Exact dimer ground states of a spin-½ chain with one dimer per cell

Each cell n ∈ ℤ has spins aₙ and bₙ of length ½ (ħ = 1), in that order. With Tₙ = aₙ + bₙ,

H = D + λV, D = Σₙ 0.5 Tₙ², V = Σₙ [aₙ·Tₙ₊₁ + 2 aₙ₊₁·Tₙ + bₙ₊₁·Tₙ].

Singlets on these dimers have energy 0. Bracket the range −λ₋ ≤ λ ≤ λ₊ in which no state is lower.

Bounds are rounded outwards (lower ones down, upper ones up), but values after ≈ are rounded to the nearest. Percentages come from the printed bounds.

If C is a spin, or a sum of spins, outside a dimer of total spin T, and has length at most ℓ, then −r T²/2 ≤ C·T ≤ ℓ T²/2, with r = 1 for ℓ = ½ and ℓ + 1 otherwise, the triplet being the worst case. H ≥ 0 as long as each dimer's term in D pays for its terms in λV.

For λ > 0, the terms of V, grouped by dimer, obey (aₙ₋₁ + aₙ₊₁ + bₙ₊₁)·Tₙ + aₙ₊₁·Tₙ ≥ −(5/2 + 1) Tₙ²/2, so λ₊ ≥ 2/7. H is also the sum of the translates of

0.125 T₁² + 0.25 T₂² + 0.125 T₃² + λ[a₂·T₃ + 1.5 a₂·T₁ + 0.5 a₃·T₂ + 0.5 b₂·T₁ + 0.5 b₃·T₂],

which on a₁…b₃ first turns negative at |λ| = 0.3750 for total spin 0, 1/3 for 1 and 0.4343 for 2 (and no sooner for any other), so λ₊ ≥ 1/3.

Any state with ⟨λV⟩ < 0 wins once |λ| > ⟨D⟩/|⟨V⟩|. Trial states that gained little or nothing are left out. As a product state that repeats every two cells, couple b₁ + a₃ (spin 1) with a₂ to total spin ½, pointing up, so that, for example, ⟨b₁·a₂⟩ = −1/2, ⟨bᶻ₁⟩ = 1/3 and ⟨aᶻ₂⟩ = −1/6; point b₂ down. Per cell this has ⟨D⟩ = 61/72 and ⟨V⟩ = −17/9, so λ₊ ≤ 61/136 ≈ 0.4485. The best state of a finite run, with singlets elsewhere, gives λ₊ ≤ 0.4200 on a₁…b₄ (total spin 0), 0.4041 on a₁…b₅ (0) and 0.3934 on a₁…b₆ (0). Matrix-product states of bond dimension χ give λ₊ ≤ 0.9963/2.7514 ≤ 0.3622 (χ = 4), 0.9958/2.7875 ≤ 0.3573 (χ = 8) and 0.9963/2.8023 ≤ 0.3556 (χ = 16). Sharing each term among its copies in a cluster, equally or optimally, gives these lower bounds on λ₊:

best cluster tried of each length | equal shares | optimized | short of 0.3556 by | time
a₁…b₂ | 0.2499 | 0.2499 | 30% | 0.04 s
a₁…a₃ | 0.281 | 0.292 | 18% | 0.04 s
a₁…b₃ | 0.303 | 1/3 | 6.3% | 0.06 s
b₁…b₄ | 0.303 | 0.333 | 6.4% | 0.04 s
a₁…b₄ | 0.3149 | 0.333 | 6.4% | 0.06 s
a₁…a₅ | 0.306 | 0.338 | 4.9% | 0.1 s
a₁…b₅ | 0.323 | 0.3461 | 2.7% | 0.3 s
a₁…a₆ | 0.313 | 0.3461 | 2.7% | 1 s
a₁…b₆ | 0.327 | 0.3465 | 2.6% | 6 s

So 0.3465 ≤ λ₊ ≤ 0.3556. The lower bound comes from the row a₁…b₆, and the upper from the state with χ = 16, by separate certificates that are not printed.

For λ < 0, the terms of −V, grouped by dimer, obey −(aₙ₋₁ + aₙ₊₁ + bₙ₊₁)·Tₙ − aₙ₊₁·Tₙ ≥ −(3/2 + 1/2) Tₙ²/2, so λ₋ ≥ 1/2.

As a product state that repeats every cell, point a₁, b₁ up. Per cell this has ⟨D⟩ = 1 and ⟨V⟩ = 2, so λ₋ ≤ 1/2. So λ₋ = 1/2 exactly.